N-representability conditions along a potential curve: starting from 7 electrons in 5 orbitals of Cl₂⁺ at 1.73 Å

We compare three geometries.
A. Cl₂⁺, with its nuclei 1.73 Å apart along z.
B. Cl₂⁺, with its nuclei 2.75 Å apart along z.
C. Cl₂⁺, with its nuclei 4.00 Å apart along z.

We keep 7 electrons in 5 atom-centred combinations of ROHF/cc-pVDZ orbitals of the doublet, and freeze the other 26. They are 1 = sp(Cl1→Cl2), 2 = sp(Cl2→Cl1), 3 = py(Cl1), 4 = py(Cl2), 5 = px(Cl1). At B, 1 = p(Cl1→Cl2) and 2 = p(Cl2→Cl1). At C, 1 = p(Cl1→Cl2) and 2 = p(Cl2→Cl1).

H = Σ h_pq E_pq + ½ Σ (pq|rs)(E_pq E_rs − δ_qr E_ps), where E_pq = a_p†a_q + b_p†b_q, and a and b annihilate up and down electrons. Our bounds are for this finite model, defined by these rounded integrals, with h_pq = h_qp, (pq|rs) = (qp|rs) = (rs|pq) and all others zero. All energies are in millihartree. H leaves out the nuclear repulsion and the frozen electrons' energy, which change with the geometry, so only the gaps can be compared between geometries. Each integral is given at A/B/C.
h11 = −3782/−3056/−2801, h22 = −3447/−2523/−2141, h33 = −3397/−3001/−2814, h44 = −2996/−2418/−2125, h55 = −3387/−3006/−2820, h12 = −614/−71/−5, h34 = −157/0/−8
(11|11) = 657/542/528, (11|22) = 436/232/143, (11|33) = 522/483/478, (11|44) = 335/204/135, (11|55) = 521/485/480, (22|22) = 657/542/528, (22|33) = 335/204/135, (22|44) = 522/483/478, (22|55) = 333/203/135, (33|33) = 551/549/549, (33|44) = 285/185/129, (33|55) = 492/490/489, (44|44) = 551/549/549, (44|55) = 276/183/129, (55|55) = 555/554/552
(12|12) = 28/4/0, (13|13) = 47/31/30, (14|14) = 4/0/0, (15|15) = 45/31/30, (23|23) = 4/0/0, (24|24) = 47/31/30, (25|25) = 4/0/0, (34|34) = 6/0/0, (35|35) = 31/31/31, (45|45) = 1/0/0
(11|12) = 58/3/2, (11|34) = 17/2/2, (22|12) = 58/3/2, (22|34) = 17/2/2, (33|12) = 22/−1/2, (33|34) = 5/3/2, (44|12) = 22/−1/2, (44|34) = 5/3/2, (55|12) = 21/−1/2, (55|34) = 5/3/2
(12|34) = 9/−1/0, (13|14) = 9/−1/0, (13|23) = 3/−1/0, (13|24) = 14/−2/0, (14|23) = 3/0/0, (14|24) = 3/−1/0, (15|25) = 3/−1/0, (23|24) = 9/−1/0

We want one set of conditions that bounds the energy E of the lowest doublet well at all three geometries. Which are needed where? The variational 2-RDM (two-electron reduced density matrix) lower bound, or bootstrap, is a semidefinite program. Its unknowns are the one- and two-body moments (expectation values), and it minimizes ⟨H⟩ under conditions that the true state meets. The moments that it finds, the minimizer, need not be those of any state. They can be taken real, and averaged over spin rotations and the changes of orbitals' signs that leave H unchanged. For an open shell, averaging over rotations makes the program smaller but the bound weaker. We start with the sum rules ⟨N⟩ = 7, ⟨E_pq N⟩ = 7⟨E_pq⟩ and ⟨S²⟩ = ¾, and with ⟨O†O⟩ ≥ 0 for every O that removes two electrons (the P condition), adds two (Q) or moves one (G). At each step we try further conditions, going on to larger ones, up to a limit, if none gains much. We shortlist them by their results, and from that list keep the cheapest that lowers the largest gap at least nine tenths as much as the best.

For orbital 1, say, n1 = E11, m1 = 2 − n1, q1 = n1 − 1, S1 is its spin, and z1 and s1 project on zero and single occupation. Numbers are computed in floating point unless they are called proved. Proved bounds are rounded outwards. Unproved energies and gains can be off by 1 in their last digit, as we round them so that they add up. Working uses the printed numbers, an expectation value given without working uses the unrounded moments, and a 0 may be a small number rounded.

The upper bounds come from trial states. Their main configurations are given as the number of electrons in each orbital, with their weights rounded down.
At A, the lowest doublet eigenvector is at −15971.033, with 11122 27.5%, 11212 27.3%, 20122 14.4%, 02212 14.4%, 02122 8.1%, 20212 8.0%.
At B, the lowest doublet eigenvector is at −12787.116, with 21112 48.8%, 12112 48.7%, 21022 1.1%, 12202 1.0%, 12022 0.10%, 21202 0.09%.
At C, the lowest doublet eigenvector is at −11717.397, with 21211 65.2%, 12211 34.1%, 21121 0.67%.

Step 1. P, Q and G leave gaps of 0.941, 31.938 and 71.289.

We look at A. We show a few of the moments, rounded, in units of 10⁻⁵. We mostly pick ones that differ a lot from the trial state's, or that a test below depends on.
moment | meaning | trial state | minimizer
z5 | px(Cl1) empty | 53 | 78
S1·S3 | spin correlation of sp(Cl1→Cl2) and py(Cl1) | 596 | 1077
S2·S3 | spin correlation of sp(Cl2→Cl1) and py(Cl1) | −614 | −1082
S2·S4 | spin correlation of sp(Cl2→Cl1) and py(Cl2) | 590 | 1055
S4·S5 | spin correlation of py(Cl2) and px(Cl1) | 0 | 36
E15² | a pair from px(Cl1) to sp(Cl1→Cl2) | −2170 | −2650
E42² | a pair from sp(Cl2→Cl1) to py(Cl2) | −1367 | −1686
Against the trial state, the minimizer changes the terms of H that move no electrons by −1.88. Among the others, it saves most on moving a pair from px(Cl1) to sp(Cl1→Cl2) (−0.22), then a pair from sp(Cl2→Cl1) to py(Cl2) (−0.15), then a pair from sp(Cl1→Cl2) to py(Cl1) (−0.08).

To find the numbered tests, we scan thousands of simple inequalities at the minimizer, and pick a few that it breaks, favouring short ones with a large estimated gain.

(1) An odd number of electrons in py(Cl2) leaves a net spin. With Y = q4 and T = S4 − 2 S5, Y + 2Tz is odd, so its square is at least 1, and averaging over rotations gives 3Y² + 4T² ≥ 3.
⟨Y²⟩ = ⟨1 − s4⟩ = 100000 − 49758 = 50242
⟨T²⟩ = ⟨¾ s4 + 3 s5 − 4 S4·S5⟩ = ¾(49758) + 3(3) − 4(36) = 37183.5
⟨3Y² + 4T² − 3⟩ = 3(50242) + 4(37183.5) − 300000 = −540, which is impossible. The trial state gives 0.

We look at B. The unit is now 10⁻³.
moment | meaning | trial state | minimizer
q3 | excess electrons in py(Cl1) | 0 | 220
q4 | excess electrons in py(Cl2) | 1 | 204
q2q4 | excess electrons in p(Cl2→Cl1) times excess electrons in py(Cl2) | −9 | −104
S1·S2 | spin correlation of p(Cl1→Cl2) and p(Cl2→Cl1) | 0 | −333
E21 | an electron from p(Cl1→Cl2) to p(Cl2→Cl1) | 472 | 459
Against the trial state, the minimizer changes the terms of H that move no electrons by −29.40. Among the others, it saves most on moving an electron from p(Cl1→Cl2) to p(Cl2→Cl1) (−0.57), then two electrons from p(Cl2→Cl1) and py(Cl1) to p(Cl1→Cl2) and py(Cl2) (−0.50), then a pair from p(Cl2→Cl1) to py(Cl2) (−0.42).

(2) X = q2 + q4, the electrons in p(Cl2→Cl1) and py(Cl2) less 2, takes integer values, so X² ≥ X.
⟨X⟩ = ⟨q2 + q4⟩ = 296 + 204 = 500
⟨X²⟩ = ⟨2 − s2 − s4 + 2 q2q4⟩ = 2000 − 660 − 784 + 2(−104) = 348
⟨½X(X − 1)⟩ = ½(348) − ½(500) = −76, which is impossible. The trial state gives 2.

We look at C.
moment | meaning | trial state | minimizer
m3 | holes in py(Cl1) | 7 | 731
m3q5 | holes in py(Cl1) times excess electrons in px(Cl1) | 0 | 382
q2m3 | excess electrons in p(Cl2→Cl1) times holes in py(Cl1) | 0 | 322
S3·S4 | spin correlation of py(Cl1) and py(Cl2) | 0 | −521
S4·S5 | spin correlation of py(Cl2) and px(Cl1) | −563 | −125

(3) An odd number of electrons in py(Cl1) and py(Cl2) leaves a net spin. With Y = 2 q2 − m3 + q4 and T = S3 + S4, Y + 2Tz is odd, so 3Y² + 4T² ≥ 3.
⟨Y²⟩ = ⟨5 + m3 − 4 s2 + 2 z3 − s4 − 4 q2m3 + 4 q2q4 − 2 m3q4⟩ = 5000 + 731 − 4(747) + 2(0) − 769 − 4(322) + 4(−124) − 2(36) = 118
⟨T²⟩ = ⟨¾ s3 + ¾ s4 + 2 S3·S4⟩ = ¾(731) + ¾(769) + 2(−521) = 83
⟨3Y² + 4T² − 3⟩ = 3(118) + 4(83) − 3000 = −2314, which is impossible. The trial state gives 4093. Mixing in 2314/6407 ≈ 36% of the trial state would repair it, so alone it can close at most that much of the gap.

(4) X = m3 − q5, or 3 less the electrons in py(Cl1) and px(Cl1), takes integer values, so X² ≥ X.
⟨X⟩ = ⟨m3 − q5⟩ = 731 − 267 = 464
⟨X²⟩ = ⟨1 + m3 + 2 z3 − s5 − 2 m3q5⟩ = 1000 + 731 + 2(0) − 733 − 2(382) = 234
⟨½X(X − 1)⟩ = ½(234) − ½(464) = −115, which is impossible. The trial state gives 0.

Erdahl's T1 condition is ⟨O†O + OO†⟩ ≥ 0 for any sum O of products of three annihilators. The three-body terms cancel. T2 is like T1, but for products of a creator followed by two annihilators. Braces limit O to some orbitals. Three sets in braces give the orbitals for each of O's three factors. Doublet or quartet limits O to that spin. We can ask that a few orbitals have a positive reduced density matrix, with only the electron numbers and spins that the other orbitals can complete. Its higher moments are new unknowns, shared with any other condition on those orbitals.
A condition's cost is its number of Lagrange multipliers: one for an equation or inequality, and r(r + 1)/2 for each spin block with r rows, which makes 1000 for P, Q and G. Its gain is the rise in the bound when we add it and solve again.
To search for good orbitals for a type of condition, we estimate the gains of many choices at one geometry, solve with up to three of the most promising, and list the best at that geometry. Other candidates may just take the orbitals of a numbered test. In all we solve with 19 conditions, and list 11.
condition | cost | gain at A | gain at B | gain at C | largest gap
(3) alone | 1 | 0.000 | 0.002 | 0.018 | 71.271
(4) for every choice of orbitals | 10 | 0.000 | 16.325 | 70.431 | 15.613
density matrix of {4,5} | 14 | 0.029 | 0.008 | 0.006 | 71.283
density matrix of {2,4} | 14 | 0.000 | 16.325 | 70.428 | 15.613
(1) for every choice of orbitals | 20 | 0.008 | 0.000 | 0.000 | 71.289
doublet T2 on {1,3}†{4}{2,4} | 21 | 0.000 | 0.011 | 0.019 | 71.270
T2 on {1,4} | 39 | 0.000 | 0.000 | 0.014 | 71.275
quartet T2 on {3,4,5} | 45 | 0.000 | 0.000 | 0.000 | 71.289
quartet T1 | 55 | 0.000 | 0.000 | 0.000 | 71.289
density matrix of {2,3,4} | 70 | 0.276 | 17.551 | 70.672 | 14.387
doublet T2 on {1,2}†{1,2}{3,4} | 136 | 0.401 | 0.101 | 0.000 | 71.289
We keep (4) for every choice of orbitals, and the gaps become 0.941, 15.613 and 0.858.

Step 2. The largest gap is at B.
moment | meaning | trial state | minimizer
q3 | excess electrons in py(Cl1) | 0 | 389
S1·S2 | spin correlation of p(Cl1→Cl2) and p(Cl2→Cl1) | 0 | −403
S3·S4 | spin correlation of py(Cl1) and py(Cl2) | −710 | −206
E21 | an electron from p(Cl1→Cl2) to p(Cl2→Cl1) | 472 | 739
E43 | an electron from py(Cl1) to py(Cl2) | −264 | −383

(5) An odd number of electrons in p(Cl1→Cl2), p(Cl2→Cl1), py(Cl1) and py(Cl2) leaves a net spin. With Y = q1 + q2 + q3 + q4 − 1 and T = S1 + S2 − S3 − S4, Y + 2Tz is odd, so 3Y² + 4T² ≥ 3.
⟨Y²⟩ = ⟨5 − 2 q1 − 2 q2 − 2 q3 − 2 q4 − s1 − s2 − s3 − s4 + 2 q1q2 + 2 q1q3 + 2 q1q4 + 2 q2q3 + 2 q2q4 + 2 q3q4⟩ = 5000 − 2(131) − 2(148) − 2(389) − 2(353) − 617 − 623 − 595 − 629 + 2(−184) + 2(−119) + 2(71) + 2(100) + 2(−124) + 2(23) = 28
⟨T²⟩ = ⟨¾ s1 + ¾ s2 + ¾ s3 + ¾ s4 + 2 S1·S2 − 2 S1·S3 − 2 S1·S4 − 2 S2·S3 − 2 S2·S4 + 2 S3·S4⟩ = ¾(617) + ¾(623) + ¾(595) + ¾(629) + 2(−403) − 2(61) − 2(−29) − 2(−32) − 2(64) + 2(−206) = 502
⟨3Y² + 4T² − 3⟩ = 3(28) + 4(502) − 3000 = −908, which is impossible. The trial state gives 364. So alone it can close at most 908/1272 ≈ 71% of the gap.

We solve with 12 conditions, and list 6.
condition | cost | gain at A | gain at B | gain at C | largest gap
(5) alone | 1 | 0.000 | 0.151 | 0.000 | 15.462
(5) for every choice of orbitals | 15 | 0.000 | 0.151 | 0.000 | 15.462
T2 on {1,2} | 39 | 0.047 | 0.007 | 0.000 | 15.606
quartet T1 | 55 | 0.000 | 0.000 | 0.000 | 15.613
density matrix of {1,2,4} | 70 | 0.486 | 8.637 | 0.021 | 6.976
T2 on {1,2}†{1,2}{3,4} | 172 | 0.508 | 0.308 | 0.000 | 15.305
We keep the density matrix of {1,2,4}, and the gaps become 0.455, 6.976 and 0.837.

T2′ extends T2 by letting each of its two squares add its own single annihilators, on any of the same orbitals, to O.
The non-parallelity error, the largest gap less the smallest, has gone from 70.348 to 6.521. For comparison, P, Q and G would leave 0.691, 31.249 and 71.289 with all of T1 at a cost of 875, or 0.005, 27.218 and 71.216 with all of T2′ at a cost of 10455.

For the member of the multiplet with Sz = S, which S₊ annihilates, instead of the average over rotations, P, Q and G alone would cost 2795 and leave an energy gap of 0.161 at A, 26.178 at B and 71.195 at C.

For the conditions that we kept, the Lagrange multipliers write H as a constant plus terms with nonnegative expectation values (a sum-of-squares certificate, too long to print). Rounding them and the trial states, checking in exact arithmetic and rounding the result outwards proves −15971.489 ≤ E(A) ≤ −15971.033, −12794.092 ≤ E(B) ≤ −12787.115 and −11718.235 ≤ E(C) ≤ −11717.397.
Evaluating the certificate in the trial state shows where the remaining gap at B is, rounded so as to add up: 0.758 in P, 3.163 in Q, 1.809 in G and 1.246 in the density matrix of {1,2,4}. The other condition has under 0.001.